Bose–Hubbard model on the striped square lattice at filling 1

Each site of the infinite striped square lattice (rows of A sites alternate with rows of B sites) holds any number of bosons, n = b†b. An A site (1/2 of all) has 2 AA bonds and 2 AB bonds, and a B site has 2 AB bonds and 2 BB bonds.
H = −Σ_AA K_ij − ¼ Σ_AB K_ij − Σ_BB K_ij + Σ u_i, with K_ij = b_i†b_j + h.c. and u = ¾n(n − 1), to which B sites add ½n.
Bound e, the lowest energy per site at mean density ⟨n⟩ = 1.

Bounds and percentage ranges are rounded outwards (lower ends down, upper ends up). Gaps and other percentages come from the printed numbers.

Anderson's bound writes H as a sum of overlapping cluster Hamiltonians h, each at least its lowest level. A chemical potential handles the density: replacing u by v = u + 1.1n shifts e by 1.1. Each h conserves N = Σ n, so small N can be diagonalized (levels at or near the minimum are rounded down, to certified floors). For the tail of large N, h is bounded by a sum of one-site floors, since ±K_ij ≤ n_i + n_j.
An AA bond has h = −K₁₂ + 0.4(v₁ + v₂). On |1, 1⟩, |2, 0⟩ (symmetrized) it is [0.88, −2; −2, 1.48]. For N = 0…4 the lowest levels are 0, −0.56, −0.8424, −0.838, −0.543. For whole n the floor is 0.3n² − 0.86n ≥ 0.6n − 1.72 on each end, so h ≥ 0.6N − 3.44, which is at least −0.44 from N = 5 on.
An AB bond, from A to B, has h = −¼K₁₂ + 0.1v₁ + 0.1v₂. On |0, 2⟩, |1, 1⟩, |2, 0⟩ it is [0.47, −¼√2, 0; −¼√2, 0.27, −¼√2; 0, −¼√2, 0.37]. For N = 0…3 the lowest levels are 0, −0.116, −0.1625, −0.137. For whole n the floor is 0.075n² − 0.215n ≥ 0.1n − 0.33 on A and 0.075n² − 0.165n ≥ 0.1n − 0.23 on B, so h ≥ 0.1N − 0.56, which is at least −0.16 from N = 4 on.
A BB bond has h = −K₁₂ + 0.4(v₁ + v₂). On |1, 1⟩, |2, 0⟩ (symmetrized) it is [1.28, −2; −2, 1.88]. For N = 0…3 the lowest levels are 0, −0.36, −0.4424, −0.238. For whole n the floor is 0.3n² − 0.66n ≥ 0.3n − 0.72 on each end, so h ≥ 0.3N − 1.44, which is at least −0.24 from N = 4 on.
So e ≥ −1.1 + 1/2 × (−0.8424) − 0.1625 + 1/2 × (−0.4424) ≥ −1.905.

For the star of bonds around an A site, let h be 0.6u + 0.45n at the centre, plus the mean of 0.35u + 0.49n − K over its 2 AA neighbours, plus the mean of 0.09u + 0.11n − 0.265K over its 2 AB neighbours. For N = 0…8 the lowest levels are 0, −0.399, −0.651, −0.803, −0.886, −0.9228, −0.9226, −0.889, −0.825, and none is below −0.732 from there to N = 13. For whole n the floor is 0.45n² − 1.265n ≥ 0.2n − 1.13 on the centre, 0.13125n² − 0.38625n ≥ 0.2n − 0.6475 on each of 2 tips and 0.03375n² − 0.08875n ≥ 0.2n − 0.615 on each of 2 tips, so h ≥ 0.2N − 3.655, which is at least −0.855 from N = 14 on.
For the star of bonds around a B site, let h be 0.57u + 0.46n at the centre, plus the mean of 0.05u + 0.13n − 0.235K over its 2 AB neighbours, plus the mean of 0.34u + 0.5n − K over its 2 BB neighbours. For N = 0…8 the lowest levels are 0, −0.231, −0.358, −0.422, −0.45, −0.4515, −0.431, −0.39, −0.33, and none is below −0.252 from there to N = 14. For whole n the floor is 0.4275n² − 0.9175n ≥ 0.098n − 0.588 on the centre, 0.01875n² − 0.07125n ≥ 0.098n − 0.3775 on each of 2 tips and 0.1275n² − 0.2925n ≥ 0.098n − 0.271 on each of 2 tips, so h ≥ 0.098N − 1.885, which is at least −0.415 from N = 15 on.
The stars add up to H with u replaced by u + 1.07n, so e ≥ −1.07 + 1/2 × (−0.9228) + 1/2 × (−0.4515) ≥ −1.758.

Trial states bound e from above. The best Gutzwiller product of one-site states that was found has probabilities P(0), P(1), … ≈ 0.239, 0.453, 0.245, 0.056, 0.006, 0.001, <0.001, … with |⟨b⟩| = 1.04 on A, and 0.360, 0.448, 0.164, 0.026, 0.002, <0.001, … with |⟨b⟩| = 0.91 on B. From its unrounded amplitudes, on-site energy 0.74749 and hopping −2.40147 give e ≤ −1.653. Products of clusters of 2 sites, holding 1/2 of the AA bonds and 1/2 of the BB bonds, give −1.665. Those of 4 sites, holding 3/4 of the AA bonds and 3/4 of the BB bonds, give −1.674.

In the table, a cluster's bonds first have equal weights within a class, each with its share of its ends. Then each u, n and bond gets its own weight. The chemical potential is optimized for every entry. Sectors up to the listed N are certified one by one, on symmetric states, which hold the lowest level by Perron–Frobenius. Gaps from the reweighted bounds to −1.674 are relative to T = 2.40, the size of the hopping energy in the cluster product.
clusters | sites | N ≤ | states in the largest sector | e ≥ (equal) | e ≥ (reweighted) | gap | seconds
bonds | 2, 2, 2 | 24 | 25 | −1.905 | −1.903 | 9.5% | 0.2
4-rings | 4 | 10 | 146 | −1.801 | −1.801 | 5.3% | 0.09
stars | 5, 5 | 16 | 1485 | −1.760 | −1.757 | 3.5% | 1
two 4-rings on one bond | 6, 6, 6 | 15 | 7872 | −1.765 | −1.748 | 3.1% | 3

Once averaged over the lattice's symmetries, a state has the same ⟨n⟩, ⟨u⟩ and ⟨K⟩ throughout each class, and reweighting exploits that. The optimum of the equally weighted two 4-rings on one bond has these uncertified averages (leaving out two clusters whose bonds' best weights are nearly 0, where any missing share lies):
part | averages | its best share of the class's u or K
α: 2 A sites of degree 2 | ⟨n⟩ = 1.14, ⟨u⟩ = 0.59 | 0.32
β: 1 A site of degree 3 | ⟨n⟩ = 1.16, ⟨u⟩ = 0.63 | 0.67
γ: 2 B sites of degree 2 | ⟨n⟩ = 0.85, ⟨u⟩ = 0.72 | 0.30
δ: 1 B site of degree 3 | ⟨n⟩ = 0.85, ⟨u⟩ = 0.73 | 0.69
2 AA bonds α–β | ⟨K⟩ = 2.25 | 0.99
2 AB bonds α–γ | ⟨K⟩ = 1.84 | 0.04
1 AB bond β–δ | ⟨K⟩ = 1.82 | 0.95
2 BB bonds δ–γ | ⟨K⟩ = 1.67 | 0.99
After reweighting, ⟨u⟩ = 0.60 on A sites, ⟨u⟩ = 0.75 on B sites, ⟨K⟩ = 2.22 on AA bonds, ⟨K⟩ = 1.88 on AB bonds and ⟨K⟩ = 1.69 on BB bonds. Leaving the weights of n, of u or of the bonds unoptimized gives −1.758, −1.763 or −1.763. With all weights free, also making equivalent sites agree on every P(n) up to n = 4 adds nothing visible. Thus −1.748 ≤ e ≤ −1.674, and the Gutzwiller bound is too high by 0.87% to 4.0% of T.

With the hopping scaled by s, using reweighted stars:
s | e ≥ | Gutzwiller e ≤ | its largest |⟨b⟩|
1/4 | −0.022 | 0.043 | 0.92
1/2 | −0.567 | −0.482 | 1.02
3/4 | −1.155 | −1.059 | 1.04
5/4 | −2.367 | −2.258 | 1.05
3/2 | −2.981 | −2.867 | 1.05
2 | −4.215 | −4.095 | 1.04
As e is concave in s, the true hopping energy at s = 1 is at least (−4.215 + 1.674)/1 = −2.541 and at most (−1.674 + 0.567)/0.5 = −2.214.